A particle in a polyomino of 16 squares

A B C · D ·
E F G H I J
K L M N O P

A to P are unit squares. Bound the lowest eigenvalue λ of the continuum −∇² in the lettered region, with ψ = 0 on its walls. Is the five-point finite-difference eigenvalue a bound here?

Bounds are rounded outwards (lower ones down, upper ones up). Gaps and percentages come from the printed bounds.

Enlarging the region lowers λ, so the enclosing 6×3 box gives λ ≥ π²(1/36 + 1/9) ≥ 1.370. Rounding it into a disc of the same area 16 also lowers it (Faber–Krahn), so λ ≥ 2.4048²π/16 ≥ 1.135. Along a wall-to-wall chord of length ℓ, the kinetic energy is at least π²/ℓ² per unit probability. Summed over the axis-parallel chords through a point, 1/ℓ² is 1/36 + 1/9 = 5/36 in E, F, G, I, K, L, M and O; 1/9 + 1/9 = 2/9 in A, B and C; 1/36 + 1/4 = 5/18 in H, J, N and P; 1/9 + 1 = 10/9 in D. So λ ≥ 5π²/36 ≥ 1.370.

The inscribed 3×3 rectangle ABCEFGKLM gives λ ≤ 2π²/9 ≤ 2.194. A better trial state mixes the normalized ground states of two rectangles, each extended by zero: u₁ on ABCEFGKLM (3×3, level 2.194) and u₂ on EFGHIJKLMNOP (6×2, level 2.742). Where they overlap, (∫uᵢuⱼ, ∫∇uᵢ·∇uⱼ) is (0.486, 0.667) for u₁u₂. These are rounded to the safe side, and ψ = 2u₁ + u₂ has ∫ψ² ≥ 6.944 and ∫|∇ψ|² ≤ 14.186, so λ ≤ 2.043.

Hersch's method gives each shared edge its own number p, and adds p∫ψ² over that edge to the energy on one side and −p∫ψ² on the other, which changes nothing in total. Each square then separates into intervals with these Robin coefficients at their ends (∞ at walls), and λ is at least the lowest square's level. The table gives each interval's two coefficients and its ground state, with rounded constants and coordinates measured within the square, and adds up the exact levels, each rounded down.

square | x ends: ground state | y ends: ground state | level ≥
A | (∞, −0.73): sin(0.876x) | (−0.61, ∞): sin(1.04(1−y)) | 0.767 + 1.082 = 1.849
B | (0.73, 0.17): cos(0.882x − 0.69) | (−0.62, ∞): sin(1.03(1−y)) | 0.777 + 1.057 = 1.834
C | (−0.17, ∞): sin(1.45(1−x)) | (−1.09, ∞): sinh(0.524(1−y)) | 2.115 − 0.275 = 1.840
D | (∞, ∞): sin(πx) | (−2.85, ∞): sinh(2.83(1−y)) | 9.869 − 8.011 = 1.858
E | (∞, −0.74): sin(0.861x) | (0.6, 0.61): cos(1.05y − 0.52) | 0.740 + 1.097 = 1.837
F | (0.74, 0.14): cos(0.867x − 0.71) | (0.57, 0.62): cos(1.04y − 0.50) | 0.751 + 1.080 = 1.831
G | (−0.14, 0.97): cos(0.734x + 0.19) | (0.44, 1.09): cos(1.14y − 0.37) | 0.539 + 1.288 = 1.827
H | (−0.97, 0.39): cosh(1.08(1−x) + 0.38) | (0.29, ∞): sin(1.74(1−y)) | −1.169 + 3.014 = 1.845
I | (−0.39, 1.35): sin(0.572(1−x) + 0.40) | (0.08, 2.85): sin(1.23(1−y) + 0.41) | 0.326 + 1.509 = 1.835
J | (−1.35, ∞): sinh(1.06(1−x)) | (0.27, ∞): sin(1.73(1−y)) | −1.127 + 2.978 = 1.851
K | (∞, −0.74): sin(0.861x) | (∞, −0.6): sin(1.05y) | 0.740 + 1.108 = 1.848
L | (0.74, 0.05): cos(0.805x − 0.74) | (∞, −0.57): sin(1.09y) | 0.648 + 1.184 = 1.832
M | (−0.05, 0.44): cos(0.570x + 0.088) | (∞, −0.44): sin(1.23y) | 0.324 + 1.503 = 1.827
N | (−0.44, 0.76): sinh(0.114(1−x) + 0.15) | (∞, −0.29): sin(1.36y) | −0.014 + 1.851 = 1.837
O | (−0.76, 1.02): sinh(0.689(1−x) + 0.82) | (∞, −0.08): sin(1.52y) | −0.476 + 2.304 = 1.828
P | (−1.02, ∞): sinh(0.245(1−x)) | (∞, −0.27): sin(1.38y) | −0.061 + 1.896 = 1.835

Hence λ ≥ 1.827, set by G and M. Subdividing tightens this. Each row below uses the optimal p on its grid for the lower bound, and Rayleigh–Ritz with piecewise biquadratic functions for the upper one. Graded parts grow as 1:3:5:… from both ends.

parts per side | numbers p | functions | lower | upper | gap/upper | time
1 | 22 | 45 | 1.833 | 1.907 | 3.9% | 9 ms
2 equal | 108 | 217 | 1.861 | 1.898 | 1.9% | 20 ms
4 equal | 472 | 945 | 1.878 | 1.895 | 0.90% | 40 ms
8 equal | 1968 | 3937 | 1.8865 | 1.8936 | 0.37% | 0.2 s
8 graded | 1968 | 3937 | 1.8892 | 1.8931 | 0.21% | 0.2 s
16 graded | 8032 | 16065 | 1.8918 | 1.8930 | 0.063% | 1.5 s

The certificate's 1.827 closes 87% of the gap between the chords' 1.370 and the upper bound 1.8930.

On a box, the five-point Laplacian always underestimates λ. On this region it gives, in floating point:

spacing | inner points | eigenvalue | verdict
1/2 | 45 | 1.8919 | inside the enclosure
1/3 | 115 | 1.8994 | too high
1/4 | 217 | 1.9000 | too high
1/6 | 517 | 1.8987 | too high
1/8 | 945 | 1.8975 | too high
1/12 | 2185 | 1.8960 | too high
1/16 | 3937 | 1.8952 | too high
1/24 | 8977 | 1.8943 | too high

So it is not a lower bound here.